Bound states of a waveguide link with two leads

· A B · ·
· · C · ↑
· D E F G
← H I · ·

The lettered columns are 2, 3, 3 and 3 wide, and the rows, from the top, 3, 2, 2 and 3 high. Each arrow continues its row or column to infinity. With hard walls, bound the eigenvalues λₙ of −∇² below the continuum.

Bounds are rounded outwards (lower ones down, upper ones up). Gaps and binding energies come from the printed numbers.

The leads are 3 wide, so the continuum's edge is π²/9 = 1.096623. Hersch's method gives each shared border its own number p, and adds p∫ψ² over that border to the energy on one side and −p∫ψ² on the other, which changes nothing in total. Each piece then separates into intervals with these Robin coefficients at their ends (∞ at walls), and λ₁ is at least the lowest piece's level. The table gives each interval's two coefficients and its ground state, with rounded constants and coordinates measured within the piece, and adds up the exact levels, each rounded down.

piece | x ends: ground state | y ends: ground state | level ≥
A | (∞, −0.8): sinh(0.713x) | (∞, ∞): sin(πy/3) | −0.508 + 1.096 = 0.588
B | (0.8, ∞): sin(0.788(3−x)) | (−0.37, ∞): sinh(0.194(3−y)) | 0.620 − 0.038 = 0.582
C | (∞, ∞): sin(πx/3) | (−0.69, 0.37): cosh(0.716(2−y) + 0.57) | 1.096 − 0.513 = 0.583
D | (∞, −0.31): sin(0.514x) | (−0.26, ∞): sin(0.572(2−y)) | 0.264 + 0.327 = 0.591
E | (0.31, 1.37): sin(0.562(3−x) + 0.39) | (0.05, 0.69): cos(0.514y − 0.097) | 0.315 + 0.264 = 0.579
F | (−1.37, 0.78): cosh(1.37(3−x) + 0.65) | (∞, ∞): sin(πy/2) | −1.878 + 2.467 = 0.589
G | (−0.78, ∞): sinh(0.764(3−x)) | (∞, 0.72): sin(1.08y) | −0.585 + 1.165 = 0.580
H | (0.72, −0.11): sin(0.398x + 0.51) | (∞, 0.26): sin(0.650y) | 0.158 + 0.422 = 0.580
I | (0.11, ∞): sin(0.586(3−x)) | (∞, −0.05): sin(0.490y) | 0.342 + 0.239 = 0.581

The leads at G and H, with p = −0.72, have π²/9 − 0.72² ≥ 0.578. So λ₁ ≥ 0.578.

Cutting off a lead 1.5 widths down with a Robin wall of coefficient κ leaves a tail that costs at least its threshold minus κ². So λₙ is at least the smaller of that and the cut region's n-th level, which finite elements bound by Lehmann–Goerisch. The same functions, with tails that decay at the rate κ, give upper bounds. Binding is the edge minus the upper bound.

n | κ | lower | upper | binding/edge | gap/binding
1 | 0.6785 | 0.636144 | 0.636151 | 42.0% | 0.0015%
2 | 0.2023 | 1.05560 | 1.05566 | 3.74% | 0.15%

Neumann cuts at the arrows' tails leave level 3 at or above 1.226, so exactly two levels lie below the edge. The maps give the trial probabilities in percent (uncertified), with the sign of ψ, or ± where both signs matter.

n = 1, with 2% in the leads:
<1 <1  ·  ·
 ·  4  ·  ·
 9 29 <1 <1
22 34  ·  ·

n = 2, with 10% in the leads:
 +6 +40   ·   ·
  · +23   ·   ·
 −1  +9  <1  <1
 −9  −2   ·   ·